Ising model on the rectangular lattice, with J₁, J₂, W and h

The infinite rectangular lattice consists of the integer points (x, y), with metric R² = x² + 2y². Each site has a spin σ = ±1, and H = Σ J σᵢσⱼ + Σ W σᵢσⱼσₖ − Σ h σᵢ, counting each pair once, with couplings labelled by symmetry class. W acts on every image of the straight row (0,0), (1,0), (2,0) (1 per site).

class | R² | example | pairs per site
1 | 1 | (0,0) to (1,0) | 1
2 | 2 | (0,0) to (0,1) | 1

Bound the ground-state energy per site, E₀, for (J₁, J₂, W, h) = (3, 1, −1, 2), (4, 2, 1, 10), (2, −2, 1, 3), (−3, 2, 1, 4) and (5, −1, 1, 2).

With spatial averages M = ⟨σ⟩, C = ⟨σᵢσⱼ⟩ and T = ⟨σᵢσⱼσₖ⟩, the energy per site is E = J₁C₁ + J₂C₂ + WT − hM. An inequality that holds in every state of a small cluster can be averaged over all the cluster's symmetry images. That makes it a linear constraint on these moments in any configuration, periodic or not. Below, a, b, c, … are the values on a cluster's sites, in order, and brackets give the classes of their pairs. Each step adds a constraint that the last optimum violates, and minimizes E again. The steps were picked from a wider search, with the final certificate known.

For (3, 1, −1, 2), E = −2M + 3C₁ + C₂ − T. Term by term, E ≥ −7 at the moments (M, C₁, C₂, T) = (1, −1, −1, 1).
On the pair a (0,0), b (0,1) [in class 2], L₁ = ⟨(1−a)(1−b)⟩ = 1 − 2M + C₂ ≥ 0. It was −2 at the last optimum; now linear programming gives E ≥ −5 at (1, −1, 1, 1).
On (0,0), (1,0) [in class 1], L₂ = ⟨(1−a)(1−b)⟩ = 1 − 2M + C₁ ≥ 0. It was −2, but (0, −1, −1, 1) still reaches −5.
On the straight row a (0,0), b (1,0), c (2,0), add these lines, whose means follow the arrows:
  −(a + c) → −2M
  ab + bc → 2C₁
  −2abc → −2T
Over 2³ states the least sum is −2, so L₃ = 1 − M + C₁ − T ≥ 0. It was −1; now E ≥ −4 at (0, −1, −1, 0).
The certificate is E + 4 = (1/2)L₁ + L₃ + 2(1 + C₁) + (1/2)(1 + C₂), in which no term is negative. From above, a search of periodic cells suggests σ = −1 only where x + y ≡ 0 mod 2 (2-site cell). Per cell 2 of 2 and 2 of 2 pairs are antiparallel, which matches the optimum, so E₀ = −4.
Relative to the ordering energy (a uniformly random configuration’s energy minus this one’s), 4, the gap went 75%, 25%, 25%, 0, and dropping one constraint reopens it to 25% (L₃). Dropping just L₁ costs nothing. For general couplings the multipliers are (W + h)/2 on L₁, −W on L₃, J₁ + W on (1 + C₁) and (2J₂ − W − h)/2 on (1 + C₂). Varying h alone, the proof holds for 1 ≤ h ≤ 3.

For (4, 2, 1, 10), E = −10M + 4C₁ + 2C₂ + T. With L₁ to L₃, E ≥ −7 at (0, −1, −1, −1).
On the sites of L₃, add:
  a + c → 2M
  ab + bc → 2C₁
  2abc → 2T
Over 2³ states the least sum is −2, so L₄ = 1 + M + C₁ + T ≥ 0. It was −1; now E ≥ −19/3 at (1/3, −1/3, −1/3, −1).
The certificate is E + 19/3 = 2L₁ + (10/3)L₂ + (2/3)L₄ + (1/3)(1 + T). Take σ = −1 only where x − y ≡ 0 mod 3 (3-site cell). Per cell 2 of 3 and 2 of 3 pairs are antiparallel, which matches the optimum, so E₀ = −19/3.
Relative to the ordering energy, 19/3, the gap went 11%, 0, and dropping one constraint reopens it to 42% (L₁), 105% (L₂) or 11% (L₄). For general couplings the multipliers are J₂ on L₁, (J₁ − 2J₂ + h)/3 on L₂, (2J₁ + 2J₂ − h)/3 on L₄ and (3W + h − 2J₁ − 2J₂)/3 on (1 + T). Varying h alone, the proof holds for 9 ≤ h ≤ 12. Below 9 the structure is beaten by σ = −1 only where x + y ≡ 0 mod 2 (2-site cell), with moments (0, −1, −1, 0).

For (2, −2, 1, 3), E = −3M + 2C₁ − 2C₂ + T. With L₁ to L₄, E ≥ −14/3 at (1/3, −1/3, 1, −1).
The certificate is E + 14/3 = (5/3)L₂ + (1/3)L₄ + 2(1 − C₂) + (2/3)(1 + T). Take σ = −1 only where x ≡ 0 mod 3 (3-site cell). Per cell 2 of 3 and 0 of 3 pairs are antiparallel, which matches the optimum, so E₀ = −14/3.
Relative to the ordering energy, 14/3, dropping one constraint reopens the gap to 71% (L₂) or 7.1% (L₄). As M = 1/3 − (1/3)L₂ + (1/3)L₄ − (1/3)(1 + T), any configuration within ε of E₀ has 1/3 − (1/2)ε ≤ M ≤ 1/3 + ε.

For (−3, 2, 1, 4), E = −4M − 3C₁ + 2C₂ + T. With L₁ to L₄, E ≥ −6 at (1, 1, 1, −1).
On the sites of L₃, add:
  −(a + c) → −2M
  −(ab + bc) → −2C₁
  2abc → 2T
Over 2³ states the least sum is −2, so L₅ = 1 − M − C₁ + T ≥ 0. It was −2; now E ≥ −5 at (0, 1, −1, 0).
The certificate is E + 5 = (3/2)L₁ + L₅ + 2(1 − C₁) + (1/2)(1 + C₂). Take σ = −1 only where y ≡ 0 mod 2 (2-site cell). Per cell 0 of 2 and 2 of 2 pairs are antiparallel, which matches the optimum, so E₀ = −5.
Relative to the ordering energy, 5, the gap went 20%, 0, and dropping one constraint reopens it to 60% (L₁) or 20% (L₅). The simpler choice of σ = +1 everywhere has moments (1, 1, 1, 1), so the certificate's nonzero term is 1 + C₂ = 2, and it lies (1/2)·2 = 1 above the lower bound.

For (5, −1, 1, 2), E = −2M + 5C₁ − C₂ + T. With L₁ to L₅, E ≥ −6 at (0, −1, 1, 0).
The certificate is E + 6 = (3/2)L₂ + L₄ + (5/2)(1 + C₁) + (1 − C₂). Take σ = −1 only where x ≡ 0 mod 2 (2-site cell). Per cell 2 of 2 and 0 of 2 pairs are antiparallel, which matches the optimum, so E₀ = −6.
Relative to the ordering energy, 6, dropping one constraint reopens the gap to 50% (L₂) or 17% (L₄). The simpler choice of σ = +1 everywhere has moments (1, 1, 1, 1), so the certificate's nonzero terms are L₄ = 4 and 1 + C₁ = 2, and it lies 4 + (5/2)·2 = 9 above the lower bound.

The searches whose results were kept took 0.4 s.